Lattice gas on a chain with the infinite-range repulsion 36/r²

Each site of an infinite chain holds at most one classical particle, and every pair at distance r costs V(r) = 36/r². Bound the least energy per site, E₀, over all configurations of density θ = 3/14, 3/10, 6/17, 5/14 or 7/10.

Bounds, including those on the terms of a sum, are rounded outwards (lower ones down, upper ones up). Values marked “about” are rounded to the nearest, and percentages come from the printed numbers.

Number the particles along the chain. The distance from one to its k-th successor is an integer with mean k/θ. If a potential U is convex, Jensen's inequality says that it costs least when that distance takes only the two nearest integers. Summing over k gives Hubbard's lower bound. Here V is convex, with second differences 22, 13/4, 47/50, …, so take U = V.

At θ = 3/14, k = 1 to 3 cost at least (U(4) + 2U(5))/3 = 1.71, (2U(9) + U(10))/3 ≥ 0.416296 and U(14) ≥ 0.183673 per particle. Each further 3 in k adds 14 to the distances, and all those terms add at least 0.469507. The sum, times θ, gives E₀ ≥ 0.59560. Particles at ⌊k/θ⌋ repeat 10001000010000 and have just these distances, so they are a ground state, and the same series, rounded up, gives E₀ ≤ 0.59561. Allowing real distances k/θ would give about 0.58268, which is 2.2% below that, and keeping only k = 1 would give 0.36642, or 38% below. The bound has a kink in θ wherever k/θ is an integer r, so the chemical potential jumps by Σ r[V(r−1) − 2V(r) + V(r+1)], here over r = 14, 28, …, which is about 0.0953.

At θ = 3/10, k = 1 to 3 cost at least (2U(3) + U(4))/3 ≥ 3.4166, (U(6) + 2U(7))/3 ≥ 0.8231 and U(10) = 0.36 per particle. Each further 3 in k adds 10 to the distances, and all those terms add at least 0.9208. The sum, times θ, gives E₀ ≥ 1.6561. Particles at ⌊k/θ⌋ repeat 1001001000 and have just these distances, so they are a ground state, and the same series, rounded up, gives E₀ ≤ 1.6562. Allowing real distances k/θ would give about 1.5989, which is 3.5% below that, and keeping only k = 1 would give 1.0249, or 38% below. The jump in chemical potential is a sum over r = 10, 20, …, which is about 0.263.

At θ = 6/17, k = 1 to 6 cost at least (U(2) + 5U(3))/6 ≥ 4.83333, (U(5) + 2U(6))/3 ≥ 1.14666, (U(8) + U(9))/2 ≥ 0.50347, (2U(11) + U(12))/3 ≥ 0.28168, (5U(14) + U(15))/6 ≥ 0.17972 and U(17) ≥ 0.12456 per particle. Each further 6 in k adds 17 to the distances, and all those terms add at least 0.68892. The sum, times θ, gives E₀ ≥ 2.7382. Particles at ⌊k/θ⌋ repeat 10100100100100100 and have just these distances, so they are a ground state, and the same series, rounded up, gives E₀ ≤ 2.7383. Allowing real distances k/θ would give about 2.6035, which is 4.9% below that, and keeping only k = 1 would give 1.7058, or 38% below. The jump in chemical potential is a sum over r = 17, 34, …, which is about 0.0531.

At θ = 5/14, k = 1 to 5 cost at least (U(2) + 4U(3))/5 = 5, (2U(5) + 3U(6))/5 = 1.176, (3U(8) + 2U(9))/5 ≥ 0.5152, (4U(11) + U(12))/5 ≥ 0.2880 and U(14) ≥ 0.1836 per particle. Each further 5 in k adds 14 to the distances, and all those terms add at least 0.8332. The sum, times θ, gives E₀ ≥ 2.8557. Particles at ⌊k/θ⌋ repeat 10100100100100 and have just these distances, so they are a ground state, and the same series, rounded up, gives E₀ ≤ 2.8558. Allowing real distances k/θ would give about 2.6976, which is 5.5% below that, and keeping only k = 1 would give 1.7857, or 37% below. The jump in chemical potential is a sum over r = 14, 28, …, which is about 0.0953.

At θ = 7/10, k = 1 to 7 cost at least (4U(1) + 3U(2))/7 ≥ 24.42857, (U(2) + 6U(3))/7 ≥ 4.71428, (5U(4) + 2U(5))/7 ≥ 2.01857, (2U(5) + 5U(6))/7 ≥ 1.12571, (6U(7) + U(8))/7 ≥ 0.71009, (3U(8) + 4U(9))/7 ≥ 0.49503 and U(10) = 0.36 per particle. Each further 7 in k adds 10 to the distances, and all those terms add at least 2.35234. The sum, times θ, gives E₀ ≥ 25.343. Particles at ⌊k/θ⌋ repeat 1110110110 and have just these distances, so they are a ground state, and the same series, rounded up, gives E₀ ≤ 25.344. Allowing real distances k/θ would give about 20.312, which is 20% below that, and keeping only k = 1 would give 17.099, or 33% below. The jump in chemical potential is a sum over r = 10, 20, …, which is about 0.263.